Six pairs in 12 random-matrix levels, with repulsive pairing

A grain has 12 twofold levels at ε₁, …, ε₁₂ = 0, 0.8, 1.8, 2.7, 3.3, 4, 5.5, 6.1, 7.6, 8.6, 9.4, 11. With b_i† creating a pair in level i and n_i = b_i†b_i = 0 or 1, H = Σ 2ε_i n_i − Σ G_ij b_i†b_j, where G_ij = −1 for all i and j. Bound the lowest energy E of 12 electrons that are all paired (924 states).

After allowing for any numerical error, bounds are rounded outwards (lower ones down, upper ones up). Gaps come from the printed numbers.

The best single filling of six levels gives E ≤ 25.2 + 6 = 31.2. Second-order perturbation theory lowers that by 1²/3 + 1²/4.2 + 1²/4.4 + 1²/5.6 + … (36 terms) ≈ 3.766, to 27.434, which the bounds below show to be under E. ⟨H⟩ is linear in the positive matrix P_ij = ⟨b_i†b_j⟩ of trace 6, and a single pair's energies are ≥ 0.33, 2.03, 4.03, 5.79, …, so E ≥ 6·0.33 = 1.98. Yang's cap of 6·7/12 = 7/2 on P's eigenvalues gives E ≥ (7/2)·0.33 + (5/2)·2.03 ≥ 6.23.

Projected BCS gives E ≤ 29.425 and diagonalization gives E ≤ 29.332, a gain of 1.868 on the single filling, and gaps are shares of that. Minimizing ⟨H⟩ under more and more conditions that every state obeys (⪰ 0 marks a Gram matrix) gives lower bounds:
(1) P ⪰ 0, ⟨n_i⟩ ≤ 1 and Σ⟨n_i⟩ = 6 (78 moments, 30 ms): E ≥ 25.199, gap 221%. This optimum has |P(1,2)| = 0.34, above √((1 − ⟨n₁⟩)(1 − ⟨n₂⟩)) = √((1 − 1.00)(1 − 1.00)), which (2) forbids.
(2) Holes, ⟨b_i b_j†⟩ ⪰ 0 (78 moments, 40 ms): E ≥ 29.303, gap 1.6%.
(3) Positive density matrices for all 66 sets of two levels (144 moments, 0.2 s): E ≥ 29.303, no gain to these digits.
(4) ⟨n_i n_j⟩ ⪰ 0 and Σ_j ⟨n_i n_j⟩ = 6⟨n_i⟩ (144 moments, 0.2 s): E ≥ 29.306, gap 1.4%.
(5) The 24 matrices ⟨m b_i†b_j + (1 − m) b_j b_i†⟩ ⪰ 0, with m = n_k or 1 − n_k and i, j ≠ k (144 moments, 0.3 s): E ≥ 29.306, no gain to these digits.
(6) Both halves of (5) separately, with Σ_(k≠i,j) ⟨n_k b_i†b_j⟩ = 5 P_ij for i ≠ j (804 moments, 0.8 s): E ≥ 29.315, gap 0.91%.
At (5), dropping (2) gives 29.204, (3) gives 29.303 and (4) gives 29.303.

Some of the moments at some of these optima (uncertified), beside the trial states':
optimum | (1) | (2) | (4) | (6) | projected BCS | diagonalization
⟨n₁⟩ | 1.00 | 0.99 | 0.99 | 0.99 | 0.99 | 0.99
⟨n₃⟩ | 1.00 | 0.98 | 0.99 | 0.99 | 0.99 | 0.99
⟨n₄⟩ | 1.00 | 0.98 | 0.98 | 0.98 | 0.98 | 0.98
⟨n₅⟩ | 1.00 | 0.97 | 0.97 | 0.97 | 0.98 | 0.97
⟨n₆⟩ | 1.00 | 0.96 | 0.96 | 0.96 | 0.97 | 0.96
⟨n₇⟩ | 0.00 | 0.04 | 0.04 | 0.04 | 0.03 | 0.04
⟨n₈⟩ | 0.00 | 0.03 | 0.03 | 0.03 | 0.02 | 0.03
⟨n₉⟩ | 0.00 | 0.02 | 0.02 | 0.02 | 0.02 | 0.02
⟨n₁₀⟩ | 0.00 | 0.01 | 0.01 | 0.01 | 0.01 | 0.01
⟨n₁₂⟩ | 0.00 | 0.01 | 0.01 | 0.01 | 0.01 | 0.01
P(6,1) | −0.28 | 0.02 | 0.02 | 0.02 | 0.02 | 0.02
P(6,5) | −0.25 | 0.03 | 0.03 | 0.03 | 0.02 | 0.03
P(6,7) | 0.00 | −0.14 | −0.15 | −0.14 | −0.09 | −0.13
P(6,8) | 0.00 | −0.11 | −0.11 | −0.11 | −0.08 | −0.10
P(6,12) | 0.00 | −0.04 | −0.04 | −0.04 | −0.04 | −0.04
P's top eigenvalue | 1.38 | 1.19 | 1.19 | 1.19 | 1.15 | 1.18

So E is 29.315 to 29.332, with the lower bound from step (6), whose own certificate isn't printed. Other sectors are bounded by separate runs of step (6) and of the trial states. With levels 6 and 7 blocked by single electrons (energy 4 + 5.5) and five pairs in the rest, the total is 30.444 to 30.452. Breaking that pair changes the energy by 1.112 to 1.137, against 1.5 without interaction. With levels 5 and 7 blocked by single electrons (energy 3.3 + 5.5) and five pairs in the rest, the total is 31.107 to 31.117. Breaking that pair changes the energy by 1.775 to 1.802, against 2.2 without interaction.